Five electrons on a sphere

Five electrons move on a continuous sphere of radius R = 0.5 bohr. In units of R and ħ²/mR², and with angular momenta l, H = Σ½lᵢ² + ΣV over ten pairs, with V = 0.5/r along the chord r. E is the lowest level of symmetry ²D°.

Bounds are rounded outwards (lower ones down, upper ones up); a tiny safety margin can shift even round values. Gaps come from the printed numbers.

Shells l = 0, 1, 2, 3, … have energies 0, 1, 3, 6, … This symmetry first occurs in the configuration s²p³, and has 1, 5, 3, 2, 8, 12, 19, … multiplets at kinetic energies 3, 6, 7, 8, 9, 10, 11, … So r ≤ 2 gives E ≥ 3 + 10 × 0.25 = 5.5.

In Legendre polynomials 1/r = ΣPₖ and r = 4/3 − (4/5)P₁ − (4/21)P₂ − … By exchange symmetry and angular momentum J, that state and the first of some other symmetries have these numbers of pairs.
pair | J | ⟨1/r⟩ = ⟨P₀⟩ + ⟨P₁⟩ + … | ⟨r⟩ | ²D° | ²P° | ⁴S° | ²Dᵉ
s², symmetric | 0 | 1 | 4/3 | 1 | 1 | 1 | 0
sp, antisymmetric | 1 | 1 − 1/3 = 2/3 | 8/5 | 9/2 | 9/2 | 9/2 | 3
sp, symmetric | 1 | 1 + 1/3 = 4/3 | 16/15 | 3/2 | 3/2 | 3/2 | 1
p², antisymmetric | 1 | 1 + 0 − 1/5 = 4/5 | 48/35 | 3/2 | 3/2 | 3 | 3
p², symmetric | 0 | 1 + 0 + 2/5 = 7/5 | 44/35 | 0 | 2/3 | 0 | 1/3
p², symmetric | 2 | 1 + 0 + 1/25 = 26/25 | 232/175 | 3/2 | 5/6 | 0 | 8/3
For ²D°, first order is 3 + 0.5 × (1.0000 + 3.0000 + 2.0000 + 1.2000 + 1.5600), so E ≤ 7.381. Bazley's V ≥ Π(ΠV⁻¹Π)⁻¹Π, with Π projecting on this configuration, puts 1/⟨r⟩ for ⟨1/r⟩, giving 3 + 0.5 × (0.7500 + 2.8125 + 1.4063 + 1.0938 + 1.1315) ≈ 6.597, but the untouched levels start at 6, so only that much is proved.

Projecting V + c on all products under a kinetic cut leaves the others above cut − 10c. For example 1/(V + 1.2) ≈ 0.613 − 0.125P₁ − 0.0835P₂ − 0.0599P₃ − … Against Rayleigh–Ritz there, relative to the Coulomb shift 4.26:
cut | multiplets | c | lower | upper | gap | time
8 | 9 | 0 | 6.942 | 7.312 | 8.7% | 60 ms
10 | 19 | 0.2 | 7.022 | 7.291 | 6.3% | 0.097 s
13 | 54 | 0.5 | 7.087 | 7.277 | 4.5% | 0.20 s
16 | 131 | 0.8 | 7.123 | 7.268 | 3.4% | 0.55 s
20 | 303 | 1.2 | 7.148 | 7.263 | 2.7% | 2.4 s
At the last cut c = 0 would give 7.100. Altogether 7.148 ≤ E ≤ 7.263. In the trial state's main configurations, the projected (and trial) state has weight 0.983 (0.976) in s²p³, 0.011 (0.014) in sp³d, 0.003 (0.003) in s²pd², 0.001 (0.002) in s²p²f and 0.001 (0.002) in sp²df, and its pairs average P₁ ≈ −0.122 (−0.124), P₂ ≈ −0.035 (−0.039) and P₃ ≈ −0.002 (−0.004).

The same method encloses those other symmetries' lowest levels.
symmetry | first in | first order | lowest level | against E
²P° | s²p³ | 3 + 0.5 × (1.0000 + 3.0000 + 2.0000 + 1.2000 + 0.9333 + 0.8667) ≈ 7.500 | [7.19, 7.37] | order undecided
⁴S° | s²p³ | 3 + 0.5 × (1.0000 + 3.0000 + 2.0000 + 2.4000) ≈ 7.200 | [7.01, 7.12] | 0.028 to 0.253 below
²Dᵉ | sp⁴ | 4 + 0.5 × (2.0000 + 1.3333 + 2.4000 + 0.4667 + 2.7733) ≈ 8.487 | [8.17, 8.32] | 0.907 to 1.172 above